The Neumann gap of a polyomino of 26 squares

· · · · · · · A · ·
· · · · · · · B · ·
· · · · C D E F · G
· · · · · · · H I J
· · · · K L M N · ·
O P Q R S T U V W ·
X · · · Y · · Z · ·

With ∂ψ/∂n = 0 on the boundary of these 26 unit squares, the continuum −∇² has λ₁ = 0. Bound λ₂. Where is its eigenfunction steepest?

Bounds are rounded outwards (lower ones down, upper ones up). Widths come from the printed bounds.

Let m be the mean of ψ on a square. Over adjacent pairs, Σ(m − m′)² ≤ ∫|∇ψ|², and the variance within the squares is at most ∫|∇ψ|²/π². Adding the variances between and within them gives 1/λ₂ ≤ 1/a + 1/π², where a is the gap of the squares' graph Laplacian.

Dropping KS, LT and MU leaves a tree. Join every pair of squares by its path. By Cauchy–Schwarz, 26/a is at most the largest total length of the paths through one link.

link | smaller side | sizes | each side's summed distances to it | total length
NV | OPQRSTUVWXYZ | 12, 14 | 42, 37 | 12×14 + 14×42 + 12×37 = 1200
UV | OPQRSTUXY | 9, 17 | 31, 53 | 9×17 + 17×31 + 9×53 = 1157
TU | OPQRSTXY | 8, 18 | 23, 70 | 8×18 + 18×23 + 8×70 = 1118
HN | ABCDEFGHIJ | 10, 16 | 21, 60 | 10×16 + 16×21 + 10×60 = 1096
ST | OPQRSXY | 7, 19 | 16, 88 | 7×19 + 19×16 + 7×88 = 1053
RS | OPQRX | 5, 21 | 10, 108 | 5×21 + 21×10 + 5×108 = 855
FH | ABCDEF | 6, 20 | 9, 82 | 6×20 + 20×9 + 6×82 = 792
QR | OPQX | 4, 22 | 6, 129 | 4×22 + 22×6 + 4×129 = 736
PQ | OPX | 3, 23 | 3, 151 | 3×23 + 23×3 + 3×151 = 591
EF | CDE | 3, 23 | 3, 105 | 3×23 + 23×3 + 3×105 = 453
OP | OX | 2, 24 | 1, 174 | 2×24 + 24×1 + 2×174 = 420
HI | GIJ | 3, 23 | 3, 91 | 3×23 + 23×3 + 3×91 = 411
MN | KLM | 3, 23 | 3, 85 | 3×23 + 23×3 + 3×85 = 393
DE | CD | 2, 24 | 1, 128 | 2×24 + 24×1 + 2×128 = 328
IJ | GJ | 2, 24 | 1, 114 | 2×24 + 24×1 + 2×114 = 300
BF | AB | 2, 24 | 1, 108 | 2×24 + 24×1 + 2×108 = 288
LM | KL | 2, 24 | 1, 108 | 2×24 + 24×1 + 2×108 = 288
OX | X | 1, 25 | 0, 198 | 25 + 198 = 223
CD | C | 1, 25 | 0, 152 | 25 + 152 = 177
GJ | G | 1, 25 | 0, 138 | 25 + 138 = 163
AB | A | 1, 25 | 0, 132 | 25 + 132 = 157
KL | K | 1, 25 | 0, 132 | 25 + 132 = 157
SY | Y | 1, 25 | 0, 122 | 25 + 122 = 147
VW | W | 1, 25 | 0, 92 | 25 + 92 = 117
VZ | Z | 1, 25 | 0, 92 | 25 + 92 = 117

So a ≥ 13/600 and λ₂ ≥ 0.0216. The full Laplacian has the diagonal (1, 2, 1, 2, 2, 3, 1, 3, 2, 2, 2, 3, 3, 3, 2, 2, 2, 2, 4, 3, 3, 4, 1, 1, 1, 1). With 0.0465 taken off it, the pivots are 0.954, 0.905, 0.954, 0.905, 0.848, 0.669, 0.954, 1.46, 1.27, 0.116, 1.95, 2.44, 2.54, −1.01, 1.95, 1.44, 1.26, 1.16, 2.46, 1.89, 2.04, 4.81, 0.745, 0.057, 0.0044, 0.683. Only N's is negative, so a > 0.0465 and λ₂ ≥ 0.0462. From above, try a bilinear ψ with these corner values:

  ·   ·   ·   ·   ·   ·   · −15 −15   ·   ·
  ·   ·   ·   ·   ·   ·   · −14 −14   ·   ·
  ·   ·   ·   · −16 −16 −14 −13 −13 −10 −10
  ·   ·   ·   · −16 −16 −14 −11 −10 −10 −10
  ·   ·   ·   ·   7   5   2  −4  −7 −10 −10
 23  22  19  15   9   6   2  −1  −2  −2   ·
 24  23  19  15  10   7   3   0  −1  −2   ·
 24  24   ·   ·   8   9   ·  −1  −1   ·   ·

Summed from A to Z, ∫|∇ψ|² = (6 + 6 + 0 + 24 + 34 + 40 + 0 + 172 + 36 + 0 + 52 + 76 + 144 + 124 + 12 + 76 + 96 + 184 + 60 + 102 + 60 + 12 + 4 + 4 + 22 + 4)/6 = 225, ∫ψ² = (7572 + 6564 + 9216 + 8112 + 6100 + 4990 + 3600 + 2386 + 3096 + 3600 + 1666 + 544 + 72 + 502 + 19050 + 15538 + 10452 + 5494 + 2334 + 780 + 66 + 42 + 112 + 20308 + 2608 + 22)/36 = 22471/6 and ∫ψ = 1. Without its mean, ψ gives λ₂ ≤ 0.0601. On triangles of diameter h, Crouzeix–Raviart elements with Liu's correction, and conforming linear ones, give these lower and upper bounds:

h | edges | lower | upper | width/upper | time
1 | 180 | 0.0494 | 0.0601 | 18% | 8 ms
1/2 | 672 | 0.0524 | 0.0568 | 7.7% | 20 ms
1/4 | 2592 | 0.0537 | 0.0555 | 3.2% | 50 ms
1/8 | 10176 | 0.05425 | 0.05494 | 1.3% | 0.3 s (also bounding λ₃ to λ₆)

As the last mesh also gives λ₃ ≥ 0.139, the level is simple. An accurate trial state spends these percentages of its kinetic energy in each square, uncertified:

 ·  ·  ·  ·  ·  ·  · <1  ·  ·
 ·  ·  ·  ·  ·  ·  ·  1  ·  ·
 ·  ·  ·  · <1  1  3  4  · <1
 ·  ·  ·  ·  ·  ·  · 14  2 <1
 ·  ·  ·  ·  3  5  9 11  ·  ·
 1  5  8 12  7  6  5  2 <1  ·
<1  ·  ·  ·  1  ·  · <1  ·  ·

H, N and R take 37% of it, on 12% of the area.